Six-state clock model on the ruby lattice, with J₁, J₂ and J₃

The infinite ruby lattice has sites (−1,−1), (2,−1), (1,1), (3,1), (−1,2), (1,3), repeated with periods (5,0) and (0,5), with metric R² = x² + xy + y². Each site has an angle φ that is a multiple of 60°, and H = Σ 2J cos(φᵢ − φⱼ), counting each pair once, with couplings labelled by symmetry class.

class | R² | example | pairs per site
1 | 3 | (2,−1) to (1,1) | 1
2 | 4 | (1,1) to (3,1) | 1
3 | 7 | (4,−1) to (1,1) | 1

Bound the ground-state energy per site, E₀, for (J₁, J₂, J₃) = (3, −1, −2), (3, 2, 2) and (−8, 7, −5).

With spatial averages C = ⟨2cos(φᵢ − φⱼ)⟩, the energy per site is E = J₁C₁ + J₂C₂ + J₃C₃. An inequality that holds in every state of a small cluster can be averaged over all the cluster's symmetry images. That makes it a linear constraint on these moments in any configuration, periodic or not. Below, a, b, c, … are the values on a cluster's sites, in order, and brackets give the classes of their pairs. Each step adds a constraint that the last optimum violates, and minimizes E again. The steps were picked from a wider search, with the final certificate known.

For (3, −1, −2), E = 3C₁ − C₂ − 2C₃. Term by term, E ≥ −12 at the moments (C₁, C₂, C₃) = (−2, 2, 2).
On the right triangle a (2,−1), b (1,1), c (3,1) [ab in class 1; bc in 2; ac in 3], with [ab] for 2cos(a − b), [ab] − 2[ac] − [bc] ≥ −4 in all 6³ states, so L₁ = 4 + C₁ − C₂ − 2C₃ ≥ 0. It was −4 at the last optimum; now linear programming gives E ≥ −8 at (−2, 2, 0).
On the sites of L₁, 2[ab] − [ac] − [bc] ≥ −4 in all 6³ states, so L₂ = 4 + 2C₁ − C₂ − C₃ ≥ 0. It was −2, but (−2, −2, 2) still reaches −8.
On the equilateral triangle a (1,1), b (3,1), c (1,3) [all pairs in class 2], [ab] + [ac] + [bc] ≥ −3 in all 6³ states, so L₃ = 1 + C₂ ≥ 0. It was −1; now E ≥ −22/3 at (−5/3, −1, 5/3).
On the rectangle a (2,−1), b (4,−1), c (1,1), d (3,1) [ac, bd in 1; ab, cd in 2; ad, bc in 3], −[ab] + [ac] − [ad] − [bc] + [bd] − [cd] ≥ −4 in all 6⁴ states, so L₄ = 2 + C₁ − C₂ − C₃ ≥ 0. It was −1/3; now E ≥ −7 at (−2, −1, 1).
The certificate is E + 7 = L₃ + 2L₄ + (2 + C₁), in which no term is negative. From above, a search of periodic cells suggests φ = 300° where 4x − y ≡ 2, 14 mod 15; φ = 240° for 3, 6; φ = 180° for 4, 7; φ = 120° for 8, 11; φ = 60° for 9, 12; otherwise φ = 0° (18-site cell). Per cell 2cos(φᵢ − φⱼ) sums to −36 over 18, −18 over 18 and 18 over 18 pairs, which matches the optimum, so E₀ = −7.
Relative to the ordering energy (a uniformly random configuration’s energy minus this one’s), 7, the gap went 71%, 14%, 14%, 4.8%, 0, and dropping one constraint reopens it to 14% (L₃) or 4.8% (L₄). For general couplings the multipliers are J₂ − J₃ on L₃, −J₃ on L₄ and J₁ + J₃ on (2 + C₁). Varying J₂ alone, the proof holds for J₂ ≥ −2. Below −2 the structure is beaten by φ = 240° where x ≡ 1, 3 mod 5; otherwise φ = 60° (6-site cell), with moments (−2, 2, −2).

For (3, 2, 2), E = 3C₁ + 2C₂ + 2C₃. With L₁ to L₄, E ≥ −12 at (−2, −1, −2).
On the sites of L₁, 2[ab] + [ac] + [bc] ≥ −4 in all 6³ states, so L₅ = 4 + 2C₁ + C₂ + C₃ ≥ 0. It was −3; now E ≥ −15/2 at (−1/2, −1, −2).
On the sites of L₁, [ab] + 2[ac] + [bc] ≥ −4 in all 6³ states, so L₆ = 4 + C₁ + C₂ + 2C₃ ≥ 0. It was −3/2; now E ≥ −7 at (−1, −1, −1).
On the sites of L₄, [ab] + [ac] + [ad] + [bc] + [bd] + [cd] ≥ −4 in all 6⁴ states, so L₇ = 2 + C₁ + C₂ + C₃ ≥ 0. It was −1; now E ≥ −6 at (−2, −1, 1).
The certificate is E + 6 = 2L₇ + (2 + C₁). Take φ = 240° where x ≡ 1, 3 mod 5; otherwise φ = 60° (6-site cell). Per cell 2cos(φᵢ − φⱼ) sums to −12 over 6, 12 over 6 and −12 over 6 pairs, and the moments are (−2, 2, −2), so E₀ = −6.
Relative to the ordering energy, 6, the gap went 100%, 25%, 17%, 0, and dropping one constraint reopens it to 17% (L₇).

For (−8, 7, −5), E = −8C₁ + 7C₂ − 5C₃. With L₁ to L₇, E ≥ −33 at (2, −1, 2).
On the sites of L₁, −2[ab] − [ac] + [bc] ≥ −4 in all 6³ states, so L₈ = 4 − 2C₁ + C₂ − C₃ ≥ 0. It was −3; now E ≥ −21 at (1/2, −1, 2).
On the sites of L₁, −[ab] − 2[ac] + [bc] ≥ −4 in all 6³ states, so L₉ = 4 − C₁ + C₂ − 2C₃ ≥ 0. It was −3/2; now E ≥ −20 at (1, −1, 1).
On the sites of L₄, [ab] − [ac] − [ad] − [bc] − [bd] + [cd] ≥ −4 in all 6⁴ states, so L₁₀ = 2 − C₁ + C₂ − C₃ ≥ 0. It was −1; now E ≥ −18 at (2, −1, −1).
The certificate is E + 18 = 2L₃ + 5L₁₀ + 3(2 − C₁). Take φ = 240° where x − y ≡ 0 mod 3; φ = 120° for 2; otherwise φ = 0° (18-site cell). Per cell 2cos(φᵢ − φⱼ) sums to 36 over 18, −18 over 18 and −18 over 18 pairs, which matches the optimum, so E₀ = −18.
Relative to the ordering energy, 18, the gap went 83%, 17%, 11%, 0, and dropping one constraint reopens it to 11% (L₃) or 11% (L₁₀). The simpler choice of φ = 0° everywhere has moments (2, 2, 2), so the certificate's nonzero term is L₃ = 3, and it lies 2·3 = 6 above the lower bound.

The searches whose results were kept took 0.08 s.